Raising a lower bound with batches of operators: 8 electrons in 7 orbitals of uracil with its C4–H10 bond stretched to 2.15 Å

Uracil (C₄H₄N₂O₂, SMILES O=c1cc[nH]c(=O)[nH]1, with its heavy atoms numbered from the left), with its C4–H10 bond stretched from 1.08 to 2.15 Å. Bond lengths in Å: C3–C4 1.34; C4–N5 1.36. We keep 8 electrons in 7 localized RHF/6-31G orbitals, and freeze the other 50. Filled in the mean field: 1 = σ(C4–N5), 2 = σ(C4–H10), 3 = p(N5), 4 = π(C3–C4). Empty: 5 = π*(C3–C4), 6 = σ*(C4–H10), 7 = σ*(C4–N5).

Let a_p and b_p remove an up and a down electron from orbital p, and E_pq = a_p†a_q + b_p†b_q. Then H = Σ h_pq E_pq + ½ Σ (pq|rs) (E_pq E_rs − δ_qr E_ps) is defined by these rounded integrals, with h_pq = h_qp and (pq|rs) = (qp|rs) = (rs|pq). Any others are set to zero. That can drop small repulsion integrals. With that and the rounding, this H is only a model of the active space. Energies are in millihartree.
h11 = −4183, h22 = −2637, h33 = −3162, h44 = −2623, h55 = −2644, h66 = −2455, h77 = −2980, h12 = −106, h16 = 77, h17 = 46, h26 = −566, h27 = −72, h34 = −202, h35 = −49, h45 = 411, h67 = −68
(11|11) = 783, (11|22) = 334, (11|33) = 545, (11|44) = 337, (11|55) = 432, (11|66) = 346, (11|77) = 705, (22|22) = 469, (22|33) = 242, (22|44) = 283, (22|55) = 334, (22|66) = 470, (22|77) = 352, (33|33) = 587, (33|44) = 256, (33|55) = 325, (33|66) = 247, (33|77) = 512, (44|44) = 443, (44|55) = 437, (44|66) = 285, (44|77) = 358, (55|55) = 486, (55|66) = 340, (55|77) = 456, (66|66) = 505, (66|77) = 368, (77|77) = 695
(12|12) = 13, (13|13) = 54, (15|15) = 19, (16|16) = 17, (17|17) = 166, (25|25) = 20, (26|26) = 174, (27|27) = 17, (35|35) = 44, (37|37) = 25, (45|45) = 122, (56|56) = 17, (57|57) = 28, (67|67) = 22
(11|16) = −34, (11|17) = −50, (11|26) = 126, (11|27) = 32, (11|34) = 37, (11|35) = 32, (11|45) = −104, (11|67) = 27, (22|12) = 16, (22|16) = 25, (22|17) = 58, (22|26) = 23, (22|34) = 24, (22|35) = −27, (22|45) = −75, (33|16) = −29, (33|17) = −115, (33|26) = 66, (33|27) = 23, (33|35) = 89, (33|45) = −55, (33|67) = 26, (44|17) = 58, (44|26) = 90, (44|35) = −45, (44|45) = 26, (44|67) = −19, (55|12) = 14, (55|17) = 66, (55|26) = 123, (55|34) = 20, (55|35) = −39, (55|45) = −34, (66|12) = 12, (66|16) = 24, (66|17) = 61, (66|34) = 25, (66|35) = −26, (66|45) = −77, (77|16) = −29, (77|17) = −20, (77|26) = 140, (77|27) = 20, (77|34) = 35, (77|35) = 23, (77|45) = −109, (77|67) = 14
(12|17) = 15, (12|26) = 21, (13|14) = 14, (13|37) = −25, (13|57) = −26, (14|15) = −12, (14|57) = −15, (15|47) = −13, (15|57) = 18, (16|17) = 19, (17|26) = 40, (17|34) = 14, (17|35) = −63, (17|45) = −31, (17|67) = −21, (24|25) = −13, (24|56) = −12, (25|56) = 18, (26|34) = 14, (26|35) = −16, (26|45) = −44, (27|67) = 18, (34|45) = −30, (47|57) = −16

E₀ is the lowest energy of this finite-basis H for 8 electrons with total spin 0. ⟨H⟩ is linear in the moments γ_pq = ⟨E_pq⟩ and Γ(pq|rs) = ⟨E_pq E_rs⟩ − δ_qr γ_ps, the spin-free one- and two-electron reduced density matrices (RDMs). As H is real, we can take the state to be real, with γ_pq = γ_qp and Γ(pq|rs) = Γ(rs|pq) = Γ(qp|sr). Minimizing ⟨H⟩ over all values of the moments that meet a chosen set of necessary conditions is a semidefinite program, and gives a lower bound (the variational 2-RDM method, or bootstrap).

Our operators are the excitations E_pq, the triplet excitations M_pq = √6 b_p†a_q, the singlet pairs S_pq = b_q a_p + b_p a_q, the triplet pairs T_pq = √6 a_q a_p, the hole pairs S† and T†, and c_p = √2 a_p and c†. The square roots only clear fractions. Averaging a state over all directions of its spin leaves γ and Γ unchanged, so we always do so, for trial states too. Then γ and Γ determine the averages of our operators' products.

The N-representability conditions that we impose are:
- Sum rules, two for the number of electrons and one for the total spin: Σ γ_pp = 8, Σ_r Γ(pq|rr) = 7γ_pq and Σ_r Γ(pr|rq) = −2γ_pq.
- Box bounds: 0 ≤ γ_pp ≤ 2, 0 ≤ Γ(pp|qq) ≤ 4, and any other γ is within ±1 and Γ within ±2.
- ⟨A†A⟩ ≥ 0 for each single operator A above.
- The square O†O has ⟨O†O⟩ ≥ 0 for every real combination O of the operators in a chosen basis, so that their moment matrix ⟨A†B⟩ is positive semidefinite. It has a block for each type of operator, and the constant 1 counts as type E. Complete blocks give the P (S, T), Q (S†, T†) and G (E, M) conditions.

This H is small enough to diagonalize, so we do that first. To make a trial state, we take the main kets of the exact lowest state, and optimize and round their amplitudes. This trial state, which we don't normalize, gives an upper bound. In its kets, pq creates the singlet pair a_p†b_q† + a_q†b_p†, and pp creates a_p†b_p†.
ψ = 200|11 22 33 44⟩ − 64|11 33 44 66⟩ − 34|11 22 33 55⟩ − 13|22 33 44 77⟩ + 11|11 33 55 66⟩ − 9|11 26 33 44⟩ + 8|11 26 33 45⟩ − 6|11 22 44 55⟩ + 6|17 22 35 44⟩ − 5|11 27 33 44⟩ − 4|11 22 33 45⟩ − 4|11 22 34 55⟩ + 4|11 25 33 46⟩ − 4|12 33 44 66⟩ + 4|33 44 66 77⟩ + 3|11 26 33 55⟩ − 3|14 22 33 57⟩ − 3|16 22 33 44⟩ − 2|11 22 44 77⟩ − 2|11 33 44 55⟩ + 2|11 44 55 66⟩ − 2|17 22 33 44⟩ − 2|17 26 33 44⟩ − 2|17 35 44 66⟩ − 2|22 33 44 55⟩ − 2|22 33 44 67⟩ + 2|22 33 55 77⟩ + |11 26 34 55⟩ + |11 26 35 44⟩ + |14 33 57 66⟩ + |17 22 34 55⟩ + |17 22 44 55⟩ + |17 33 44 66⟩ − |22 35 44 77⟩ + |26 33 44 77⟩
Its energy is U ≈ −15184.261, and its correlation energy, counted from its first ket, is 110. The orbitals hold 1.99, 1.81, 1.99, 1.94, 0.07, 0.19 and 0.01 electrons. By the gap we mean U minus the lower bound, and by a gain or loss a rise or fall of the lower bound. We also solve with complete blocks beforehand, and use that bound and E₀ to judge our progress and decide when to stop.

We start from the 150 operators that come nearest to annihilating ψ, and add 6 by a quick search that, after each solve, takes the candidate with the highest estimated gain per operator. That gives this basis:
Block E: all but the constant, E11, E22, E33, E44, E52, E53, E54, E61, E63, E64, E72, E73 and E74
Block M: all but M51, M52, M53, M54, M61, M62, M63, M64, M71, M72, M73 and M74
Block S: all but S11, S12, S13, S14, S22, S23, S24, S33, S34 and S44
Block S†: all but S56†, S57† and S67†
Block T: all but T12, T13, T14, T23, T24 and T34
Block T†: all but T56†, T57† and T67†
Block c: c5, c6, c7
Block c†: c1†, c2†, c3†, c4†
The bound is then −15296.6.

For a large molecule, one solve for each operator is too slow, so here we add batches of up to 9. A candidate is an operator or small group that would give its block a negative eigenvalue at the minimizer, and its square is that of the lowest eigenvector. In each round we shortlist up to 80 candidates, by cheap estimates that use ψ. Choices are made before rounding, and ties or very near ties are broken arbitrarily. Gains, losses and computed bounds follow from the rounded gaps, so a very small gain or loss shows as zero. Moments, matrix entries, weights and other diagnostics are each rounded from unrounded values, so they can disagree in the last digits, or show as zero when small. Numbers are computed in floating point unless they are called proved. Proved bounds are rounded outwards, and the windows between them come from the printed numbers, as do percentages. By the minimizer we mean the optimal moments, taken near their analytic centre if they aren't unique.

If a square averages to −v at the minimizer, forcing it up to zero should raise the bound by about kv²/2, where k is its stiffness. A new operator often gains more than that, since it allows other squares too. One extra solve gives the stiffness of every square: 1/k = gᵀ(∇²Φ)⁻¹g, where g is the gradient of that average with respect to the independent moments, and Φ = −μ Σ log det is the interior-point solver's barrier, summed over the blocks and scalar inequalities, at the central path's point with μ = gap/200.

Candidates can overlap, if they push the minimizer the same way. With C_ij = g_iᵀ(∇²Φ)⁻¹g_j, the overlap of two is C_ij/√(C_ii C_jj), and a batch's joint estimate is the maximum of w·v − wᵀCw/2 over weights w ≥ 0. We fill batches in several ways: by violation per operator, by estimate per operator, by whatever adds most to the joint estimate per operator, and by estimate within each of the two most promising blocks, if that gives a full batch that is new. To offset the factors √6, we divide the violations in blocks M, T and T† by 3 before comparing them. We then solve again for each batch and keep the best. The gains of single candidates and pairs are shown only for comparison, and the pairs are mostly those with the lowest and highest overlaps.

The dual solution is a certificate: it writes ⟨H⟩ as the bound plus nonnegative terms, such as weighted squares. A term's slack is its value in ψ, so the slacks add up to the gap and show where the bound, or ψ, falls short. In a tight certificate, an operator's square can therefore have a large weight only if the operator nearly annihilates ψ. A certificate's split into squares isn't unique, so squares that we quote in different places can come from different splits.

Round 1. The gap is 112.3.
The candidates in any of the batches:
add | lowest eigenvector of the enlarged matrix | eigenvalue −v | eigenvector's square in ψ | k | kv²/2 | gain
1 | 0.5 E45 + 0.5 E27 + 0.4 E16 + 0.3 + … | −0.091 | 0.14 | 490 | 2.0 | 5.1
E11 | 0.5 E27 + 0.5 E45 + 0.5 E16 + 0.2 E11 + … | −0.088 | 0.14 | 390 | 1.5 | 4.3
E22 | 0.5 E16 − 0.5 E35 + 0.4 E27 + 0.2 E22 + … | −0.11 | 0.17 | 340 | 2.1 | 5.4
E33 | 0.6 E45 + 0.5 E27 + 0.4 E16 + 0.2 E33 + … | −0.11 | 0.18 | 310 | 1.9 | 5.0
E44 | 0.5 E45 − 0.4 E35 + 0.4 E16 + 0.2 E44 + … | −0.12 | 0.17 | 320 | 2.3 | 6.5
E53 | 0.9 E17 − 0.3 E53 + 0.2 E43 + 0.1 E55 + … | −0.21 | 0.14 | 350 | 7.7 | 23.4
E54 | 0.6 E45 − 0.5 E26 + 0.3 E54 − 0.3 E62 + … | −0.22 | 0.11 | 150 | 3.6 | 19.2
E61 | 0.8 E17 + 0.3 E66 − 0.2 E55 + 0.1 E61 + … | −0.023 | 0.076 | 340 | 0.1 | 1.0
E74 | 0.8 E15 + 0.4 E14 + 0.2 E24 − 0.1 E74 + … | −0.035 | 0.042 | 250 | 0.2 | 1.5
M51 | 0.8 M37 + 0.4 M47 + 0.3 M31 + 0.3 M51 + … | −0.34 | 0.34 | 55 | 3.2 | 8.0
M73 | 0.9 M15 + 0.2 M73 − 0.2 M37 − 0.1 M13 + … | −0.24 | 0.23 | 75 | 2.2 | 7.3
S11 | 0.8 S77 + 0.5 S67 + 0.3 S66 + 0.1 S11 + … | −0.046 | 0.055 | 420 | 0.4 | 1.7
S12 | 0.7 S26 − 0.5 S66 + 0.4 S17 + 0.1 S12 + … | −0.018 | 0.061 | 79 | <0.1 | 0.2
S13 | 0.9 S57 − 0.3 S13 + 0.1 S15 + 0.1 S46 + … | −0.15 | 0.14 | 49 | 0.6 | 2.9
S14 | 0.9 S57 − 0.2 S14 − 0.2 S47 − 0.2 S56 + … | −0.061 | 0.072 | 35 | 0.1 | 0.7
S22 | 0.8 S66 + 0.3 S55 + 0.3 S22 + 0.3 S77 + … | −0.28 | 0.019 | 130 | 5.1 | 8.7
S23 | S37 + 0.2 S57 + 0.1 S15 + 0.09 S23 + … | −0.012 | 0.020 | 77 | <0.1 | 0.4
S33 | 0.7 S55 + 0.5 S77 + 0.4 S45 + 0.07 S33 + … | −0.017 | 0.10 | 350 | 0.1 | 0.4
S34 | 0.7 S55 + 0.5 S45 − 0.3 S35 − 0.1 S34 + … | −0.018 | 0.10 | 450 | 0.1 | 0.4
S44 | 0.8 S55 + 0.4 S45 + 0.3 S44 − 0.2 S35 + … | −0.33 | 0.089 | 160 | 8.7 | 11.1
S56† | 0.8 S24† − 0.3 S56† + 0.3 S46† − 0.3 S14† + … | −0.17 | 0.15 | 1.1 | <0.1 | 0.3
S57† | 0.7 S13† + 0.5 S14† − 0.4 S57† − 0.2 S37† + … | −0.28 | 0.19 | 70 | 2.7 | 15.5
S67† | 0.8 S11† − 0.4 S17† − 0.3 S26† + 0.2 S67† + … | −0.094 | 0.079 | 56 | 0.2 | 5.4
T57† | 0.8 T13† + 0.4 T37† + 0.2 T15† + 0.2 T57† + … | −0.18 | 0.16 | 140 | 2.3 | 7.7
T67† | 0.8 T17† − 0.6 T26† − 0.1 T67† − 0.03 T16† + … | −0.071 | 0.048 | 530 | 1.3 | 3.4
Some pairs of them:
one | other | overlap | gain from both
1 | E11 | 0.99 | 12.4
1 | E44 | 0.93 | 13.3
E54 | S33 | −0.04 | 19.4
S12 | S67† | −0.83 | 5.5
The batches:
filled by | candidates | sum of estimates | joint estimate | gain
most violated | S44; S57†; S22; E54; E53; S56†; S13; E44; M51 | 33.9 | 32 | 76.2
highest estimates | S44; E53; S22; E54; M51; S57†; E44; T57†; M73 | 37.8 | 32 | 79.1
best joint estimate | S44; E53; S22; S13; E54; T67†; S11; S67†; T57† | 29.9 | 36 | 84.3
block S only | S44; S22; S13; S11; S34; S14; S33; S12; S23 | 15.1 | 18 | 29.3
block E only | E53; E54; E44; 1; E22; E33; E11; E74; E61 | 21.4 | 14 | 91.1
We keep the constant, E11, E22, E33, E44, E53, E54, E61 and E74. The sum E11 + E77 counts the electrons in σ(C4–N5) and σ*(C4–N5) together, and that number fluctuates much less than its parts: its variance is 0.0030 in ψ, against 0.024 for E11 alone. The new certificate has E11 in the square of E77 + 0.87 E11 − 0.58 E44 − 0.57 E66 + …, with weight 91.

Round 2. The gap is 21.21.
Slack in each block or other part of the certificate, leaving out any that rounds to zero: E 12.0, M 2.8, S 1.0, S† 4.7, T† 0.7.
The off-diagonal moments that lower the minimizer's energy most, relative to ψ, are Γ(11|27) = −0.25 (−0.09 in ψ; coefficient 64 in ⟨H⟩, counting every term with this moment), Γ(27|33) = −0.25 (−0.09 in ψ; coefficient 46 in ⟨H⟩), Γ(11|26) = −0.141 (−0.117 in ψ; coefficient 252 in ⟨H⟩) and Γ(17|17) = −0.16 (−0.13 in ψ; coefficient 166 in ⟨H⟩).
The candidates in any of the batches:
add | eigenvector | −v | in ψ | k | kv²/2 | gain
E52 | 0.6 E25 + 0.5 E57 − 0.4 E47 + 0.1 E52 + … | −0.026 | 0.031 | 180 | 0.06 | 1.35
E72 | 0.6 E27 + 0.5 E77 − 0.4 E66 + 0.1 E72 + … | −0.016 | 0.016 | 6000 | 0.77 | 2.20
M51 | 0.7 M37 + 0.5 M47 − 0.4 M36 + 0.08 M51 + … | −0.027 | 0.017 | 570 | 0.21 | 0.56
M52 | 0.7 M25 − 0.5 M57 − 0.4 M15 − 0.1 M52 + … | −0.050 | 0.058 | 10 | 0.01 | 0.48
M53 | 0.8 M35 − 0.4 M17 − 0.3 M67 − 0.04 M53 + … | −0.0066 | 0.014 | 190 | <0.01 | 0.08
M54 | 0.7 M45 − 0.6 M17 − 0.2 M27 − 0.2 M54 + … | −0.10 | 0.038 | 37 | 0.19 | 2.11
M54, M71 | 0.7 M45 − 0.7 M17 − 0.2 M54 + 0.1 M35 + … | −0.16 | 0.033 | 79 | 1.0 | 4.52
M61 | 0.5 M27 + 0.5 M11 + 0.3 M17 − 0.05 M61 + … | −0.0094 | 0.018 | 770 | 0.03 | 0.25
M64 | 0.7 M25 − 0.7 M15 − 0.2 M47 + 0.06 M64 + … | −0.015 | 0.020 | 7.0 | <0.01 | 0.00
M71 | 0.8 M17 − 0.4 M35 − 0.3 M45 − 0.1 M71 + … | −0.048 | 0.033 | 510 | 0.59 | 2.14
M72 | 0.7 M22 + 0.5 M27 − 0.4 M11 − 0.1 M72 + … | −0.035 | 0.037 | 48 | 0.03 | 1.79
M74 | 0.8 M15 + 0.5 M37 − 0.3 M25 + 0.04 M74 + … | −0.0094 | 0.014 | 190 | 0.01 | 0.06
S11 | 0.9 S77 + 0.2 S67 + 0.1 S17 + 0.09 S11 + … | −0.026 | 0.0063 | 1800 | 0.61 | 1.13
S12 | 0.8 S77 − 0.5 S27 − 0.2 S67 − 0.04 S12 + … | −0.0013 | 0.020 | 2500 | <0.01 | 0.02
S13 | S57 + 0.1 S15 + 0.08 S47 − 0.07 S13 + … | −0.0080 | 0.0063 | 1400 | 0.04 | 0.11
S14 | S57 − 0.1 S14 − 0.1 S56 + 0.04 S15 + … | −0.027 | 0.021 | 1400 | 0.51 | 0.86
S22 | 0.6 S66 + 0.5 S55 + 0.5 S77 + 0.3 S22 + … | −0.12 | 0.047 | 130 | 0.94 | 1.68
S24 | 0.9 S57 + 0.4 S56 − 0.2 S47 − 0.1 S24 + … | −0.010 | 0.013 | 8.1 | <0.01 | 0.01
S33 | 0.9 S77 − 0.3 S27 + 0.2 S26 + 0.04 S33 + … | −0.0067 | 0.025 | 290 | 0.01 | 0.16
S34 | 0.8 S77 + 0.4 S26 − 0.3 S27 − 0.03 S34 + … | −0.0014 | 0.022 | 1000 | <0.01 | 0.01
S44 | 0.9 S55 + 0.4 S26 + 0.2 S44 + 0.1 S67 + … | −0.043 | 0.017 | 240 | 0.22 | 0.52
S56† | 0.7 S24† − 0.6 S14† − 0.4 S13† − 0.1 S56† + … | −0.023 | 0.013 | 2.0 | <0.01 | 0.21
S57† | 0.8 S14† + 0.6 S13† − 0.1 S57† + 0.1 S24† + … | −0.037 | 0.022 | 110 | 0.08 | 1.30
S67† | 0.7 S11† − 0.6 S26† + 0.3 S12† + 0.1 S67† + … | −0.020 | 0.015 | 300 | 0.06 | 1.09
T12 | T17 − 0.2 T26 − 0.09 T27 + 0.08 T12 + … | −0.020 | 0.014 | 3100 | 0.62 | 1.14
T67† | 0.9 T26† − 0.3 T17† + 0.2 T16† + 0.08 T67† + … | −0.026 | 0.016 | 1300 | 0.44 | 0.90
Some pairs of them:
one | other | overlap | gain from both
M54 | S56† | −0.88 | 2.43
M64 | S24 | 0.96 | 0.01
S22 | T12 | −0.11 | 2.90
S24 | S56† | 0.98 | 0.23
The batches:
filled by | candidates | sum of estimates | joint estimate | gain
most violated | S22; S44; S57†; M54; S14; E52; S11; S56†; S67† | 2.67 | 2.6 | 7.60
highest estimates | S22; E72; S11; T12; M71; S14; T67†; S44; M51 | 4.91 | 3.4 | 8.24
best joint estimate | S22; T67†; S14; S11; M54, M71; S56†; T12; M61 | 4.15 | 4.8 | 9.30
block S only | S22; S11; S14; S44; S13; S33; S12; S34; S24 | 2.33 | 2.1 | 6.24
block M only | M71; M51; M54; M61; M72; M52; M74; M53; M64 | 1.07 | 1.4 | 6.88
We keep M54, M61, M71, S11, S14, S22, S56†, T12 and T67†. To see why M17 and M71 go together, note that M17|22 33 44 77⟩ = −M71|11 22 33 44⟩. These kets have amplitudes −13 and 200 in ψ, so they cancel in M17 − 0.065 M71. Its square averages to 0.0024 in ψ, against 0.027 for M17 alone. The new certificate has M71 in the square of M17 − 0.19 M77 − 0.16 M45 − 0.07 M71 + …, with weight 99, and its cross terms with M71 supply 43 of the coefficient 166 of Γ(17|17) in ⟨H⟩.

Round 3. The gap is 11.91.
Slack by part: E 6.2, M 1.3, S 1.0, S† 2.1, T 0.3, T† 1.0.
Terms with most slack, taking at most one from each block: the square of E17 + 0.76 E26 − 0.54 E45 − 0.67 + … with weight 184 has 1.6; the square of S33† + 0.54 S11† + 0.43 S22† + 0.26 S35† + … with weight 56 has 1.1; the square of S26 + 0.67 S77 + 0.52 S66 + 0.5 S55 + … with weight 20 has 0.9.
Off the diagonal, the energy is lowered most by Γ(26|45) = 0.16 (0.11 in ψ; coefficient −88 in ⟨H⟩), Γ(45|45) = −0.36 (−0.33 in ψ; coefficient 122 in ⟨H⟩), Γ(17|35) = 0.148 (0.115 in ψ; coefficient −126 in ⟨H⟩) and Γ(11|27) = −0.14 (−0.09 in ψ; coefficient 64 in ⟨H⟩).
The candidates in any of the batches:
add | eigenvector | −v | in ψ | k | kv²/2 | gain
E52 | 0.7 E25 + 0.4 E57 + 0.3 E36 + 0.09 E52 + … | −0.010 | 0.019 | 1600 | 0.08 | 0.29
E64 | 0.8 E37 + 0.3 E14 − 0.3 E65 − 0.07 E64 + … | −0.0081 | 0.014 | 160 | 0.01 | 0.08
E72 | 0.5 E27 + 0.4 E77 − 0.4 E66 + 0.05 E72 + … | −0.0033 | 0.0035 | 32000 | 0.17 | 0.61
E73 | 0.7 E37 − 0.4 E47 + 0.4 E15 + 0.07 E73 + … | −0.0074 | 0.0068 | 94 | <0.01 | 0.20
M51 | 0.6 M37 + 0.5 M47 − 0.3 M36 + 0.04 M51 + … | −0.0067 | 0.010 | 1100 | 0.02 | 0.06
M52 | 0.6 M47 + 0.5 M46 − 0.4 M25 + 0.08 M52 + … | −0.019 | 0.025 | 86 | 0.02 | 0.12
M62 | 0.6 M26 + 0.5 M17 − 0.3 M55 − 0.2 M62 + … | −0.038 | 0.0054 | 100 | 0.07 | 0.22
M72 | 0.5 M22 − 0.4 M77 − 0.4 M45 − 0.05 M72 + … | −0.011 | 0.012 | 320 | 0.02 | 0.24
S24 | 0.6 S57 + 0.6 S56 − 0.3 S47 − 0.08 S24 + … | −0.0070 | 0.012 | 840 | 0.02 | 0.03
S33 | 0.9 S77 − 0.2 S45 + 0.2 S55 + 0.05 S33 + … | −0.0082 | 0.014 | 190 | 0.01 | 0.23
S34 | 0.8 S67 + 0.3 S77 + 0.3 S66 − 0.08 S34 + … | −0.0084 | 0.021 | 71 | <0.01 | 0.07
S44 | 0.8 S55 + 0.5 S26 + 0.2 S66 + 0.1 S44 + … | −0.037 | 0.017 | 430 | 0.29 | 0.56
S67† | 0.8 S34† − 0.4 S11† + 0.3 S44† − 0.1 S67† + … | −0.013 | 0.015 | 32 | <0.01 | 0.12
T56† | 0.7 T13† + 0.4 T37† − 0.4 T23† − 0.04 T56† + … | −0.0054 | 0.0068 | 3400 | 0.05 | 0.14
T57† | T13† + 0.2 T15† − 0.1 T37† + 0.04 T57† + … | −0.0080 | 0.0013 | 1200 | 0.04 | 0.29
Some pairs of them:
one | other | overlap | gain from both
E64 | S34 | 0.89 | 0.13
E64 | S67† | 0.77 | 0.20
E72 | T56† | 0.00 | 0.73
M52 | T57† | −0.78 | 0.42
The batches:
filled by | candidates | sum of estimates | joint estimate | gain
most violated | S44; S67†; M62; E52; S34; S33; E64; E73; S24 | 0.48 | 0.56 | 1.92
highest estimates | S44; E72; E52; M62; T56†; T57†; M51; S24; M72 | 0.76 | 0.93 | 2.48
best joint estimate | S44; E72; M62; E52; T57†; M52; S24; T56†; M51 | 0.76 | 1.0 | 2.23
We keep E52, E72, M51, M62, M72, S24, S44, T56† and T57†.

With 27 operators added, the bound is −15193.69 and the gap is 9.43. We stop here, because we find too few candidates to choose between batches.

To judge what completing one block would gain, we can add up kv²/2 over the negative eigenvectors that it would have at the last minimizer:
block | lowest eigenvalue | Σ kv²/2 | gain
E | −0.018 | 0.01 | 0.22
M | −0.045 | 0.02 | 0.35
S | −0.034 | 0.01 | 0.61
S† | −0.034 | 0.10 | 0.35
T | 0.0006 | 0 | 0.00
Completing every block, which gives all of P, Q and G, would leave a gap of 8.10. Adding the T1 and T2 conditions as well, ⟨O†O + OO†⟩ ≥ 0 for every cubic O, would leave 1.559.

The sum-of-squares certificate for the conditions that we chose, rounded to rational numbers and verified in exact arithmetic, proves E₀ ≥ −15193.70. These are some of its main squares:
weight | operator | slack
567 | E17 + 0.23 E22 + 0.23 E66 − 0.68 + … | 0.8
174 | E26 − 0.42 E66 + 0.34 E62 + 0.33 E77 + … | 1.0
163 | E45 + 0.29 E44 + 0.24 E55 − 0.2 E77 + … | 0.7
74 | E77 + 0.98 E11 − 0.37 E44 − 0.49 + … | 0.3
26 | S22† + 0.31 S26† + 0.3 S66† + 0.29 S16† + … | 0.3
15 | E66 + 0.99 E22 + 0.66 E16 − 1.55 + … | 0.1
The sum E22 + E66 counts the electrons in σ(C4–H10) and σ*(C4–H10) together, and that number fluctuates much less than its parts: its variance is 0.0027 in ψ, against 0.34 for E22 alone.
Note that E26|11 33 44 66⟩ = E62|11 22 33 44⟩. These kets have amplitudes −64 and 200 in ψ, so they cancel in E26 + 0.32 E62. Its square averages to 0.018 in ψ, against 0.20 for E26 alone.
The sum E44 + E55 counts the electrons in π(C3–C4) and π*(C3–C4) together, and that number fluctuates much less than its parts: its variance is 0.0087 in ψ, against 0.11 for E44 alone.

With the trial state, we have proved −15193.70 ≤ E₀ ≤ −15184.26, a window of 9.44, or 8.6% of ψ's correlation energy. Our earlier diagonalization gave E₀ ≈ −15185.47, so the lower bound is off by 8.23 and the upper by 1.21.